Free energy of an eight-vertex model on the square lattice

Each edge of the infinite square lattice is empty (0) or carries a bond (1). A vertex has Boltzmann weight 1 with no bond or two bonds in line; 2 with two bonds at a right angle or four bonds; and is otherwise forbidden. Bound κ = lim Z^(1/N), where Z sums these weights on a rectangle of N vertices, with the outgoing edges free. The free energy per vertex is −kT ln κ.

Bounds are rounded outwards (lower ones down, upper ones up), and the gaps between them come from the printed numbers.

Let λₙ and μₙ be the growth factors of Z per row on an open strip and on a cylinder, with rows of n vertices. Building Z column by column instead uses a matrix S that is symmetric, because the weights are mirror symmetric. Rayleigh's principle for S, with half of a strip as trial vector, gives κ^(n−m) ≥ λₙ/λₘ for even m < n, and tr Sⁿ gives κⁿ ≤ μₙ for even n (Calkin–Wilf).

Each growth factor is the top eigenvalue of a transfer matrix T, in which a row stands for the n edges that lead to the next. Rows equivalent under spatial symmetry form one class. Entry (i, j) sums the weights of all rows of class j that can follow one of class i. Rows that are forbidden, or that nothing can follow, are left out.

With no vertices a row is one free edge, so λ₀ = 2.
Strip of 1, on 0, 1: T = [2 4; 4 3], so λ₁ = (5 + √65)/2 ≈ 6.5311.
Strip of 2, on 00, 01, 11: T = [2 8 8; 4 11 6; 8 12 5] has the characteristic factor x³ − 18x² − 81x + 130, so λ₂ ≈ 21.488.
Cylinder of 2, joined both ways round, on 00, 01, 11: T = [2 0 8; 0 11 0; 8 0 5] has the characteristic factor x² − 7x − 54, so μ₂ = (7 + √265)/2 ≈ 11.639.
Strip of 3, on 000, 001, 010, 011, 101, 111: T = [2 8 4 16 8 16; 4 11 8 22 6 12; 4 16 3 12 16 12; 8 22 6 17 12 10; 8 12 16 24 5 8; 16 24 12 20 8 9] maps (23, 26, 26, 30, 29, 35) to (1630, 1840, 1830, 2120, 2057, 2451), so 2451/35 ≤ λ₃ ≤ 2057/29. Numerically, λ₃ ≈ 70.589.
Cylinder of 3, on 000, 001, 011, 111: T = [2 0 24 0; 0 19 0 12; 8 0 29 0; 0 36 0 9] has the characteristic factor x² − 28x − 261, so μ₃ = 14 + √457 ≈ 35.378.
Strip of 4, on 0000, 0001, 0010, 0011, 0101, 0110, 0111, 1001, 1011, 1111: T = [2 8 8 16 16 8 32 8 32 32; 4 11 16 22 22 16 44 6 24 24; 4 16 11 22 22 6 24 16 44 24; 8 22 22 37 24 12 34 12 34 20; 8 22 22 24 37 12 32 12 34 16; 8 32 12 24 24 5 20 32 48 20; 16 44 24 34 32 10 29 24 36 18; 8 12 32 24 24 32 48 5 16 20; 16 24 44 34 34 24 36 8 29 12; 32 48 48 40 32 20 36 20 24 17] maps (23, 26, 26, 30, 29, 30, 35, 30, 34, 40) to (5374, 6068, 6048, 7000, 6757, 6986, 8063, 6878, 7828, 9316), so 6878/30 ≤ λ₄ ≤ 5374/23. Numerically, λ₄ ≈ 231.97.
Cylinder of 4, on 0000, 0001, 0011, 0101, 0111, 1111: T = [2 0 32 16 0 32; 0 27 0 0 68 0; 8 0 61 24 0 20; 8 0 48 37 0 16; 0 68 0 0 65 0; 32 0 80 32 0 17] has the characteristic factor x⁴ − 117x³ − 519x² + 63417x − 483134, so μ₄ ≈ 117.11.

Each eigenvalue lies between a Rayleigh quotient and the largest ratio (Tv)ᵢ/vᵢ of a positive vector (Collatz–Wielandt), and what follows uses those enclosures unrounded, or the exact values. The table skips some odd n, takes the best m, and gives the least gap so far in ln κ over the estimated entropy, Δ ≈ 0.638 per vertex.
n | m | κ ≥ | κ ≤ | gap/Δ | time
1 | 0 | 3.2655 | – | – | <0.01 s
2 | 0 | 3.2778 | 3.4117 | 6.3% | <0.01 s
3 | 2 | 3.2850 | – | 5.9% | <0.01 s
4 | 2 | 3.2855 | 3.2897 | 0.20% | <0.01 s
5 | 4 | 3.2858 | – | 0.19% | <0.01 s
6 | 4 | 3.28592 | 3.28610 | 0.0086% | <0.01 s
8 | 6 | 3.2859357 | 3.2859453 | 0.00046% | <0.01 s
10 | 8 | 3.28593633 | 3.28593694 | 2.9×10⁻⁵% | <0.01 s
12 | 10 | 3.285936358 | 3.285936401 | 2.1×10⁻⁶% | 0.03 s
14 | 12 | 3.2859363592 | 3.2859363626 | 1.6×10⁻⁷% | 0.1 s

Parity matters here: λ₂/λ₁ = 3.2901 exceeds κ and μ₃^(1/3) = 3.2828 is below κ. The trial vector may also weight the states 0, 1 along each side of the strip: (6, 7) lifts √(λ₂/λ₀) from 3.27780 to 3.28577, and (6, 7) lifts √(λ₄/λ₂) from 3.2855901 to 3.2859331.

Altogether 1.1896516521 ≤ ln κ ≤ 1.1896516533. With all weights raised to the powers 1 ∓ 0.0001, μ₁₄ gives κ ≤ 3.2857552005 and κ ≤ 3.2861175378. As ln κ is convex in that power, chords to κ ≥ 3.2859363592 bound its slope, the mean log weight per vertex: 0.551330 ≤ ⟨ln w⟩ ≤ 0.551361. So the entropy has 0.638290 ≤ ln κ − ⟨ln w⟩ ≤ 0.638322.